The kinetic energy of trans-diazene from energy bounds alone

trans-Diazene, HNNH, is a chain H–N–N–H with dihedral angle τ (0° is cis), with its middle bond along z, lying in the yz plane when planar. It has N–H = 1.04 Å, N–N = 1.24 Å, ∠HNN = 107° and τ = 180°. Ĥ is the Coulomb Hamiltonian of 10 electrons (6 more are frozen) in 9 orbitals: 2bu² 3ag² 3bu² 1au² 4ag² of Hartree–Fock (RHF) in cc-pVDZ, and the span of their 4 most occupied MP2 natural virtuals. Its rounded integrals define a finite-basis problem, not the continuum one. Energies are in mEh, with totals counted from E(RHF) = −110.007 Eh. The Fock levels are 2bu −928 (70% on N), 3ag −660 (73% on N), 3bu −640 (95% on N), 1au −510 (100% on N), 4ag −398 (87% on N), 1bg 237 (100% on N), 4bu 696 (54% on N), 5ag 705 and 5bu 954. Percentages are uncertified weights of orbitals on sets of like atoms and, below, of vectors in excitations i → a of the RHF determinant (only the largest are listed).

ψ is the lowest of 1402 ¹Ag states (in C₂h), and A is the kinetic energy, ½Σp² over the 10 active electrons (in Eh). Operators are projected on these states. Enclose ⟨A⟩ in ψ from the concavity of the lowest energy of Ĥ + λA, using a sharp floor under the second level and these trial states, found anew at each λ in fixed orbitals: configuration interaction truncated by excitation rank. Bounds are rounded outwards. Widths are taken from the printed bounds; other table entries, intermediate steps and diagnostics use unrounded values.

As exceptions, the worked example's bounds on ⟨A⟩, its δ, each λ* and ratios quoted in the text come from the printed numbers. The Ritz bound U is rounded up, and Temple's L down.

Shell by shell, RHF gives 2×1.813 (2bu) + 2×1.683 (3ag) + 2×1.690 (3bu) + 2×1.467 (1au) + 2×1.837 (4ag) ≈ 16.98. A's spectrum lies between A₋ = 14.4 and A₊ = 32.4. With ψ as a trial state, the lowest ¹Ag level of Ĥ + λ(A − 17) obeys E₀(λ) ≤ E₀(0) + λ(⟨A⟩ − 17). So ⟨A⟩ is enclosed by a Ritz bound U ≥ E₀(0) and Temple's L = E − σ²/(β − E) ≤ E₀(±λ), where E and σ are a trial state's mean energy and spread. β is the second level (at λ = 0, 87% 4ag² → 1bg²) rounded down, and is proved by an untimed Cholesky factorization after lifting the lowest state. λ is in mEh per Eh.

CISDT (286 functions) has U = −109.8. At λ = 100, L = −136.65 − 115.91²/(447 + 136.65) ≈ −159.7, so ⟨A⟩ ≥ 17 + (−159.7 + 109.8)/100 ≈ 16.5. At λ = −100, L = −173.92 − 149.35²/(128 + 173.92) ≈ −247.8, so ⟨A⟩ ≤ 17 + (−109.8 + 247.8)/100 ≈ 18.4.
λ | E | σ | β | L | ⟨A⟩
−200 | −363.8 | 170 | −158 | −504.2 | ≤ 19.0
−100 | −173.9 | 149 | 128 | −247.8 | ≤ 18.4
−50 | −128.5 | 145 | 234 | −186.6 | ≤ 18.6
−20 | −114.4 | 141 | 288 | −163.7 | ≤ 19.7
0 | −109.9 | 137 | 320 | −153.8 | –
20 | −109.0 | 133 | 350 | −147.7 | ≥ 15.1
50 | −113.9 | 127 | 391 | −145.7 | ≥ 16.2
100 | −136.6 | 116 | 447 | −159.7 | ≥ 16.5
200 | −226.5 | 103 | 527 | −240.6 | ≥ 16.3

Summed over excited states, the uncertified curvature −E₀″(0) is χ = 2×0.758²/969 (32% 3ag → 5ag) + 2×0.749²/1099 (50% 3bu → 5bu) + 2×0.702²/1186 (24% 4ag² → 4bu²) + 2×0.955²/1237 (33% 2bu 3bu → 1bg²) + … ≈ 0.00902. If the uncertainty δ = U − L(0) = 44.0 and χ stayed constant, ±λ would give a width of 2δ/λ + χλ, which is least, 1.8, at λ* = √(88.0/0.00902) ≈ 99. Of the actual 1.9, rounding aside, about 48% comes from curvature, 46% from the errors of L and the rest from the error of U. Upper bounds E cannot replace L: doing so at λ = ±2 would claim [17.123, 17.141], and miss the true 17.159.

For each trial space, trying round λ in a range set by λ*, the excitation gap and A's spread, and with the width in units of 0.177, the distance from RHF's 16.982 to the uncertified true 17.159:
trial | dimension | ms each | δ | λ* | best λ tried | lower | upper | width
RHF | 1 | <0.1 | 690 | 390 | 200, −50 | A₋ | A₊ | 100
CISD | 72 | 0.9 | 50 | 110 | 100, −50 | 16.2 | 18.8 | 15
CISDT | 286 | 7 | 44 | 99 | ±100 | 16.5 | 18.4 | 11
CISDTQ | 734 | 66 | 1.5 | 18 | ±20 | 16.99 | 17.34 | 2.0
CISDTQ5 | 1138 | 220 | 0.97 | 15 | ±20 | 17.02 | 17.31 | 1.6
CISDTQ56 | 1351 | 450 | 0.011 | 1.6 | ±2 | 17.143 | 17.174 | 0.18

From CISDT to CISDTQ56, δ shrinks 4000-fold and the width 61-fold. The RHF value, 16.9824, is first excluded by CISDTQ, and CISDTQ56 proves that correlation in this space raises ⟨A⟩ by 0.160 to 0.192 Eh. Of the uncertified shift, 0.177, changes of occupation (chiefly 1au −0.071, 4ag −0.023, 1bg +0.078, 4bu +0.022 and 5ag +0.022) supply 0.193. The other −0.016 is off-diagonal, A_pq times the density matrix, with its largest terms from 3bu–5bu (2×0.849×(−0.0236) ≈ −0.040), 4ag–5ag (2×0.870×(−0.00836) ≈ −0.015) and 3ag–5ag (2×0.638×0.00886 ≈ 0.011).

Varying N–N, with new orbitals but λ kept near its best value above, CISDTQ56 gives:
N–N | RHF value | β − U | δ | λ | lower | upper
1.10 Å | 17.19 | 524 | 0.0042 | ±1 | 17.306 | 17.325
1.24 Å | 16.98 | 435 | 0.011 | ±2 | 17.143 | 17.174
1.40 Å | 16.82 | 364 | 0.031 | ±2 | 17.027 | 17.078
1.50 Å | 16.73 | 330 | 0.051 | ±2 | 16.968 | 17.041

So ⟨A⟩ falls at each step up to 1.40 Å.